Heat-bath dynamics of sequences of 5 letters with forbidden neighbours

Each site of an infinite chain holds one of a, b, c, d, e. There may be no string de, ed or ee. All allowed configurations have equal weight. At rate 1 each site is redrawn given all the others. Bound the generator's gap Δ in equilibrium.

All bounds are rounded outwards (lower ones down, upper ones up). The percentage width comes from the printed bounds, as does the percentage after “at least”, which is rounded down.

Minus the generator is H = Σhᵢ, with projectors hᵢ = 1 − (conditional average over site i). In each context, with a dot for that site, the odds of a:b:c:d:e are
1:1:1:1:1 in a·a a·b a·c b·a b·b b·c c·a c·b c·c
1:1:1:1:0 in a·d b·d c·d d·a d·b d·c d·d
1:1:1:0:0 in a·e b·e c·e d·e e·a e·b e·c e·d e·e
The moves connect all fillings of 2 or more sites, so only constants are invariant.

Path coupling gives Δ ≥ κ if a one-site difference between two copies always heals faster, by κ, than it spreads. The same update rule extends to forbidden configurations, so the copies may pass through those. The difference heals at rate 1, and spreads at the total variation by which it shifts a neighbour's law. When the site beyond is a, b, c, d, e, that is:
difference | either side | worst total
a/b | 0, 0, 0, 0, 0 | 0
a/c | 0, 0, 0, 0, 0 | 0
a/d | 1/5, 1/5, 1/5, 0, 0 | 2/5
a/e | 2/5, 2/5, 2/5, 1/4, 0 | 4/5
b/c | 0, 0, 0, 0, 0 | 0
b/d | 1/5, 1/5, 1/5, 0, 0 | 2/5
b/e | 2/5, 2/5, 2/5, 1/4, 0 | 4/5
c/d | 1/5, 1/5, 1/5, 0, 0 | 2/5
c/e | 2/5, 2/5, 2/5, 1/4, 0 | 4/5
d/e | 1/4, 1/4, 1/4, 1/4, 0 | 1/2
So κ = 1 − 4/5 = 1/5.

H² is H plus anticommutators, and only nearby ones can be negative. They obey {hᵢ,hⱼ} ≥ −c(hᵢ + hⱼ), with c the largest canonical correlation below 1 between the two sites, given the rest. The leading cases, one for each nonzero value:
context | joint weights | c²
a··a | [[1,1,1,1,1], [1,1,1,1,1], [1,1,1,1,1], [1,1,1,1,0], [1,1,1,0,0]] | 400x² − 49x + 1 = 0, x = (49 + 3√89)/800
a··d | [[1,1,1,1,0], [1,1,1,1,0], [1,1,1,1,0], [1,1,1,1,0], [1,1,1,0,0]] | 1/20
So c ≤ 0.311: H² ≥ (1 − 2c)H gives Δ ≥ 0.378.

The transfer matrix on a, b, c, d, e is [[1,1,1,1,1], [1,1,1,1,1], [1,1,1,1,1], [1,1,1,1,0], [1,1,1,0,0]]. From x²(x³ − 4x² − 3x + 3) = 0 its top eigenvalue is 4.517, with eigenvector (1, 1, 1, 0.8530, 0.6641). Unrounded, these give P(a) = 0.2399, P(b) = 0.2399, P(c) = 0.2399, P(d) = 0.1745, P(e) = 0.1058.

Upper bounds. A test function Σₓe^(ikx)uₓ gives Δ ≤ f/S, its Dirichlet form over its variance, per site. Below, [w] is 1 where the string w occurs and 0 elsewhere. For u = [e] at k = π, f sums probability × rate × |change|² over one direction of each move that contributes: (e→a) 0.1058 × 1/5 × 1; (e→b) 0.1058 × 1/5 × 1; (e→c) 0.1058 × 1/5 × 1; (e→d) 0.1058 × 1/5 × 1. S is the Fourier sum of the covariances at all distances, and both come from unrounded values. The best few distinct bounds from each length of string, with k the best multiple of π/2 or π/3 for each u:
u | mean | covariance at distance 0, 1, … | k | S | f | Δ ≤
[d] | 0.175 | 0.144, 0.00818, 0.00375 | 0 | 0.1679 | 0.1362 | 0.812
[e] | 0.106 | 0.0946, −0.0112, 0.00436 | π | 0.128 | 0.0846 | 0.661
[a] − [e] | 0.134 | 0.328, −0.0354, 0.00952 | π | 0.424 | 0.307 | 0.725
[d] − [e] | 0.0687 | 0.276, 0.0339, 0.00509 | 0 | 0.3549 | 0.2632 | 0.742
[ae] | 0.0353 | 0.0340, −0.00124, 0.000485 | π | 0.0377 | 0.0517 | 1.38
[dd] | 0.0386 | 0.0371, 0.00706, 0.000401 | 0 | 0.0524 | 0.0708 | 1.36
Optimizing u on 2, 3, 4 sites (17, 78, 351 parameters, 0.4 s) gives Δ ≤ 0.526, 0.5190, 0.5190 at k = π.

Lower bounds. Let εₘ be the least nonzero level of m consecutive terms with the worst fixed boundary. Terms more than 1 apart commute, so their products are ≥ 0, and ‖h‖ ≤ 1. Squaring the block and adding its translates, as Knabe did, then gives Δ ≥ (mεₘ − 1)/(m − 1). Gosset and Mozgunov's weights j(m + 1 − j) on the terms give (25/18)(ε₃ − 3/10) at m = 3. A semidefinite program also finds a γ for which H² − γH splits into positive m-term pieces and positive distant products, so Δ ≥ γ.
m | largest matrix | εₘ ≥ | that boundary | Knabe | Gosset–Mozgunov | unknowns in the program | γ | seconds
2 | 22 | 0.6891 | a…a | 0.3782 | 0.3782 | 159 | 0.405 | 0.1
3 | 100 | 0.6175 | a…a | 0.426 | 0.440 | 4023 | 0.5117 | 9

So 0.5117 ≤ Δ ≤ 0.5190, a width of 1.4% of the upper bound. The level ε₃ exceeds Δ by at least 18%.